Testing second-order perturbation theory for a Coulomb-plus-cubic potential in two dimensions

(a) A particle in two dimensions has H = −∇² + V with V = r³/2 − 2/r (ħ²/2m = 1). E₀ is its lowest energy. Let C be the energy through second order in P = r³/2. First order is too high and the second-order term is negative, which suggests E₀ ≥ C. Prove or refute this.
(b) A particle in two dimensions has H = −∇² + V with V = r³/2 − 6/r (ħ²/2m = 1). E₀ is its lowest energy with angular momentum ℓ = 1. The rest is as in (a).

Bounds are rounded outwards (lower ones down, upper ones up), and in the proof C is rounded towards E₀. Gaps and percentages come from the rounded numbers as printed.

(a) The ground state has no node, so work among radial states. Here ∇²ψ = ψ″ + ψ′/r, with weight r.

Without P the state is φ = e^(−2r), at energy −4. Averaging over the normalized φ², ⟨rⁿ⁺¹⟩/⟨rⁿ⟩ = (n + 2)/4, so ⟨r²⟩ = 3/8, ⟨r³⟩ = 3/8, ⟨r⁴⟩ = 15/32, ⟨r⁵⟩ = 45/64, ⟨r⁶⟩ = 315/256 and ⟨r⁷⟩ = 315/128. Then the first order is ⟨r³/2⟩ = 3/16. The correction gφ solves −∇²g + 4g′ = 3/16 − r³/2, and matching powers gives g = −r⁴/32 − r³/24 − 3r²/64. The second order is
  ⟨g(P − 3/16)⟩ = ⟨−r⁷/64 − r⁶/48 − 3r⁵/128 + 3r⁴/512 + r³/128 + 9r²/1024⟩ = −315/8192 − 105/4096 − 135/8192 + 45/16384 + 3/1024 + 27/8192 = −1173/16384
so C = −4 + 3/16 − 1173/16384 < −3.8840.

Let E₁ be the next level in this sector. The Coulomb potential V₀ = −4/r has levels eₙ = −16/(2n + 1)². Since
  r(V − V₀ − 12/5) = r⁴/2 − 12r/5 + 2 = (r − 1)²(r²/2 + r + 11/10) + (2/5)(r − 3/2)² ≥ 0
min–max gives E₁ ≥ −16/9 + 12/5 = 28/45 > 1/2. If E₁ ≥ ρ, then (H − E₀)(H − ρ) ≥ 0, so a state of mean energy η < ρ and variance σ² gives Temple's bounds η − σ²/(ρ − η) ≤ E₀ ≤ η.

For ψ = φ = e^(−2r), (H + 4)ψ = (r³/2)φ. Averaging over the normalized φ², ⟨rⁿ⁺¹⟩/⟨rⁿ⟩ = (n + 2)/4, so ⟨r³⟩ = 3/8 and ⟨r⁶⟩ = 315/256. Then
  (ψ, (H + 4)ψ) = ⟨r³/2⟩ = 3/16
  ‖(H + 4)ψ‖² = ⟨r⁶/4⟩ = 315/1024
so η = −4 + 3/16 = −61/16 and σ² = 315/1024 − (3/16)² = 279/1024. Thus E₀ ≥ −61/16 − (279/1024)/(1/2 + 61/16) = −5705/1472 > −3.8757. That exceeds C, so the claim is true here.

So −3.8757 ≤ E₀ ≤ −3.8125, a gap of 1.4% of the kinetic energy (4.38). Numerically (uncertified) E₀ ≈ −3.84662. On the same scale the lower bound misses it by 0.66%, and the upper by 0.78%. C ≈ −3.88409 lies below the numerical E₀ by 0.86% of that scale.

(b) Writing ψ = re^(iθ)f(r) makes f a radial function in 4 dimensions, with ∇²f = f″ + 3f′/r and weight r³.

Without P the state is φ = e^(−2r), at energy −4. Averaging over the normalized φ², ⟨rⁿ⁺¹⟩/⟨rⁿ⟩ = (n + 4)/4, so ⟨r²⟩ = 5/4, ⟨r³⟩ = 15/8, ⟨r⁴⟩ = 105/32, ⟨r⁵⟩ = 105/16, ⟨r⁶⟩ = 945/64 and ⟨r⁷⟩ = 4725/128. Then the first order is ⟨r³/2⟩ = 15/16. The correction gφ solves −∇²g + 4g′ = 15/16 − r³/2, and matching powers gives g = −r⁴/32 − r³/16 − 15r²/128. The second order is
  ⟨g(P − 15/16)⟩ = ⟨−r⁷/64 − r⁶/32 − 15r⁵/256 + 15r⁴/512 + 15r³/256 + 225r²/2048⟩ = −4725/8192 − 945/2048 − 1575/4096 + 1575/16384 + 225/2048 + 1125/8192 = −17685/16384
so C = −4 + 15/16 − 17685/16384 < −4.141.

For real W(r), integrating ‖f′ + Wf‖² by parts gives H = A†A + U, with A = d/dr + W and U = V + div W − W², where div W = W′ + 3W/r (it is enough to treat f that vanish near r = 0). As A†A ≥ 0, E₀ ≥ inf U, and a number lies under U if the difference can be written with no negative term. With W = a, U = r³/2 − a² + (3a − 6)/r, and inf U is largest near a = 2.12. For W = 9/4,
  div W = 27/(4r) and W² = 81/16
  U = r³/2 − 81/16 + 3/(4r)
  r(U + 31/8) = r⁴/2 − 19r/16 + 3/4 = (1/2)(r² − 7/10)² + (7/10)(r − 95/112)² + 123/89600 ≥ 0
so E₀ ≥ −31/8 = −3.875. That exceeds C, so the claim is true here.

Upper bound. The mean energy of any trial state is at least E₀. The state f = e^(−ar) has ⟨rⁿ⁺¹⟩/⟨rⁿ⟩ = (n + 4)/(2a), and kinetic energy a². So ⟨H⟩ = a² + 15/(2a³) − 4a, which has a minimum near a = 2.36, and a = 5/2 gives E₀ ≤ 25/4 + 12/25 − 10 = −327/100 = −3.27.

A more flexible state does better. Take f = (1 + 3r/2)φ with φ = e^(−3r), so that f′/φ = −9r/2 − 3/2. Averaging over the normalized φ², ⟨rⁿ⁺¹⟩/⟨rⁿ⟩ = (n + 4)/6, so ⟨1/r⟩ = 2, ⟨r⟩ = 2/3, ⟨r²⟩ = 5/9, ⟨r³⟩ = 5/9, ⟨r⁴⟩ = 35/54 and ⟨r⁵⟩ = 70/81. Then
  norm = ⟨9r²/4 + 3r + 1⟩ = 5/4 + 2 + 1 = 17/4
  kinetic = ⟨81r²/4 + 27r/2 + 9/4⟩ = 45/4 + 9 + 9/4 = 45/2
  potential = ⟨9r⁵/8 + 3r⁴/2 + r³/2 − 27r/2 − 18 − 6/r⟩ = 35/36 + 35/36 + 5/18 − 9 − 18 − 12 = −331/9
and E₀ ≤ (45/2 − 331/9)/(17/4) = −514/153 < −3.359.

So −3.875 ≤ E₀ ≤ −3.359, a gap of 9.7% of the kinetic energy (5.32). Numerically (uncertified) E₀ ≈ −3.3786. On the same scale the lower bound misses it by 9.3%, and the upper bounds −3.270 and −3.359 by 2.0% and 0.37%. C ≈ −4.1419 lies below the numerical E₀ by 14% of that scale.